Particular solutions in a notched pentagon

The vertices are A(0, 0), B(3, 0), C(6, 2), D(3, 3) and E(2, 4), anticlockwise. Enclose the lowest eigenvalues of the continuum −∇² with hard walls.

Bounds are rounded outwards (lower ones down, upper ones up), and the relative error ε is rounded up.

In polar coordinates about a corner, with θ = 0 on the next side and continuous across the polygon, write [ν] = J_ν(1.37r) sin νθ. If ν is a multiple of 180°/angle, this vanishes on both adjacent sides. The sum u of the terms below solves −∇²u = 1.37²u exactly, and is fitted to be small on the walls. Every fit starts from an accurate finite-element estimate of the level.

corner | angle | terms | r, θ at (2.6, 1.6) | value there
A | 63.43° | −2.1[2.838] + 0.12[5.675] | 3.053, 31.6° | −0.9203
B | 146.31° | 1.1[1.230] + 1.95[2.461] − 0.5[3.691] + 2.73[4.921] | 1.649, 70.3° | 0.7005
C | 52.13° | −4.02[3.453] | 3.423, 25.1° | −1.6743
D | 206.57° | 1.07[0.871] + 0.14[1.743] − 1.92[2.614] − 1.34[3.486] + 0.05[4.357] − 3.03[5.228] | 1.456, 119.1° | 0.7990
E | 71.57° | 4.65[2.515] − 1.97[5.030] | 2.474, 40.6° | 2.0952

side | u at its midpoint, corner by corner | proved bound on its size along the side
AB | −0.118 + 0.454 − 0.331 = 0.005 | 0.026
BC | 0.086 − 0.517 + 0.406 = −0.025 | 0.026
CD | 0.4757 + 0.9401 − 1.4260 = −0.0102 | 0.016
DE | −0.106 − 0.353 + 0.446 = −0.013 | 0.024
EA | −0.534 − 0.084 + 0.642 = 0.024 | 0.035

On the disc of radius 1.45 about (2.6, 1.6), the angular mean of u is 1.0001 J₀(1.37r), whose square integrates to 1.0001²π×1.45²(J₀² + J₁²), with J₀ = 0.2317 and J₁ = 0.5776 at the rim. So ‖u‖ ≥ 1.59. Then ε = (wall maximum)√area/‖u‖ ≤ 0.035√12/1.59 ≤ 0.077, and Moler–Payne puts a level between 1.37²/(1 ± ε), in [1.74, 2.04]. It is λ₁, since finite elements prove λ₂ ≥ 3.98. Longer sums, with the wavenumber refitted, give:

terms | relative error ε | lower | upper | time
16 | 0.046 | 1.78 | 1.96 | 0.2 s
24 | 0.0014 | 1.8740 | 1.8793 | 0.3 s
32 | 0.00029 | 1.8761 | 1.8773 | 0.4 s
40 | 6.2×10⁻⁵ | 1.87654 | 1.87678 | 0.5 s
48 | 1.9×10⁻⁶ | 1.8766591 | 1.8766664 | 0.6 s

With one corner left out and all 32 terms placed at the others, ε is 0.070 without D (ν = 0.871), 0.033 without B (ν = 1.230), 0.00053 without E (ν = 2.515), 0.00040 without C (ν = 3.453) and 0.00027 without A (ν = 2.838).

Higher levels are enclosed in the same way, and numbered by finite-element bounds on their neighbours.

level | the one before ≤ | the next ≥ | ε, 48 terms | enclosure
2 | 1.88 | 4.97 | 6.1×10⁻⁶ | 4.012717 to 4.012767
3 | 4.02 | 6.50 | 8.3×10⁻⁶ | 5.024290 to 5.024374
4 | 5.03 | 8.49 | 7.4×10⁻⁶ | 6.586105 to 6.586204